Delsarte–Yudin and Cohn–Woo three-point bounds for 12 axes on ℝP⁷ with the Yukawa repulsion exp(−1.5r)/r

N = 12 undirected axes in ℝ⁸ act as classical particles. Two at an angle θ have the distance r = sin θ. The energy E sums exp(−1.5r)/r over all 66 pairs, and E₀ is its minimum.

Bounds are rounded outwards (lower ones down, upper ones up). The percentages that pairs and triples leave or close come from the printed bounds.

Write exp(−1.5r)/r as f(t), with t = cos²θ. The zonal polynomials of ℝP⁷ are P₁ = (8t − 1)/7, P₂ = (40t² − 20t + 1)/21, P₃ = (896t³ − 840t² + 180t − 5)/231, P₄ = (3840t⁴ − 5376t³ + 2240t² − 280t + 5)/429, … By the addition theorem, each structure factor S_k = 1 + (1/6) Σ_pairs P_k(t) is a sum of squares. For h = Σ c_k P_k,
E = 72 c₀ − 6 h(1) + Σ_pairs (f − h) + 6 Σ_(k≥1) c_k S_k,
so E₀ ≥ 72 c₀ − 6 h(1) if h ≤ f and c₁, c₂, … ≥ 0.

Where should h touch f? The uniform moments are ⟨t^j⟩ = 1/8, 3/80, … If S₁ to S_m vanished, a particle's 11 partners would have Σ t^j = 12⟨t^j⟩ − 1 = 1/2, −11/20, … up to j = m. Rule m, the Gauss or Radau quadrature for these sums, puts w partners at each root t of a polynomial. As f's derivatives are nonnegative, its Hermite interpolant there is an h ≤ f. Each has c_k ≥ 0, and proves E₀ ≥ 6 Σ w f. The last column is the rule's own 1 + Σ w P_(m+1)(t), which no real configuration can make negative. All entries are calculated from the unrounded t and w.
m | polynomial | t (w) | f(t) | lower bound | S_(m+1)
1 | 22t − 1 | 1/22 (11) | 0.2364 | 15.6020 | 1.1
At m = 2, the rule has a root outside (0, 1). Rule 1 has S₃ = 1.1, S₄ = 0.91, S₅ = 1.1, S₆ = 0.95, S₇ = 1.0, and nothing negative up to k = 12, so by duality those degrees add nothing.

The tangent at t = 0.05 is, to 6 decimals,
h = 0.237789 + 0.308127(t − 0.05)
= 0.222382 + 0.308127t
= 0.260898 + 0.269611 P₁.
Here f − h = (t − 0.05)² f⁽²⁾(ξ)/2 ≥ 0, h(1) = 0.530509 and E₀ ≥ 15.601.

Rule 1 needs equiangular axes with Σ_z (x·z)(z·y) = (3/2) x·y. Among the 10 triangles on a pair, positive minus negative products of cosines would number (−1/2)/√t = −2.3452, so 3.8274 would be positive, which isn't an integer. About one particle, each of its partners would see others at azimuthal cosines 0.176 (×3.827), −0.271 (×6.173), so (from the unrounded values) their structure factors on S⁶ would start 0, 0, 1.35, 1.06, 0.9, 1.12.

For three distinct particles x, y, z let u = x·y, v = x·z, p = y·z − uv and q = (1 − u²)(1 − v²). The zonal polynomials of the azimuths about x become Q₀ = 1, Q₁ = p, Q₂ = (7p² − q)/6, Q₃ = (3p³ − pq)/2, Q₄ = (33p⁴ − 18p²q + q²)/16, Q₅ = (143p⁵ − 110p³q + 15pq²)/48, … Averaged over triples, for i, j of the parity of k, M_k[i, j] = 10⟨u^i v^j Q_k⟩ + ⟨u^(i+j) (1 − u²)^k⟩ is positive semidefinite, by the same addition theorem, and the Gram determinant requires q ≥ p². A semidefinite program adds this up to total degree D, and interval arithmetic verifies its bound (D = 20 lost precision and is left out).
D | moments | nearest shells t (w) with w > 0.06, uncertified | lower bound | seconds
8 | 14 | 0.05 (11) | no gain | 0.1
12 | 33 | 0.05 (11) | no gain | 0.3
16 | 63 | 0.05 (11) | no gain | 1.1

The best of 1000 numerical descents has, numerically, the same distances around every particle. Its pairs lie at t = 0 (×6), 0.025 (×24), 0.060 (×12), 0.062 (×12), 0.079 (×12), where f = 0.2231, 0.2301, 0.2410, 0.2416, 0.2469 (at the unrounded t). Its verified energy gives 15.6020 ≤ E₀ ≤ 15.6164. Random positions average 18.257, so the correlation energy (the amount that the upper bound saves) is 2.641. Pairs alone leave 0.55% of the correlation energy. Triples close 0% of that at D = 8, 0% at D = 12 and 0% at D = 16, leaving 0.55%.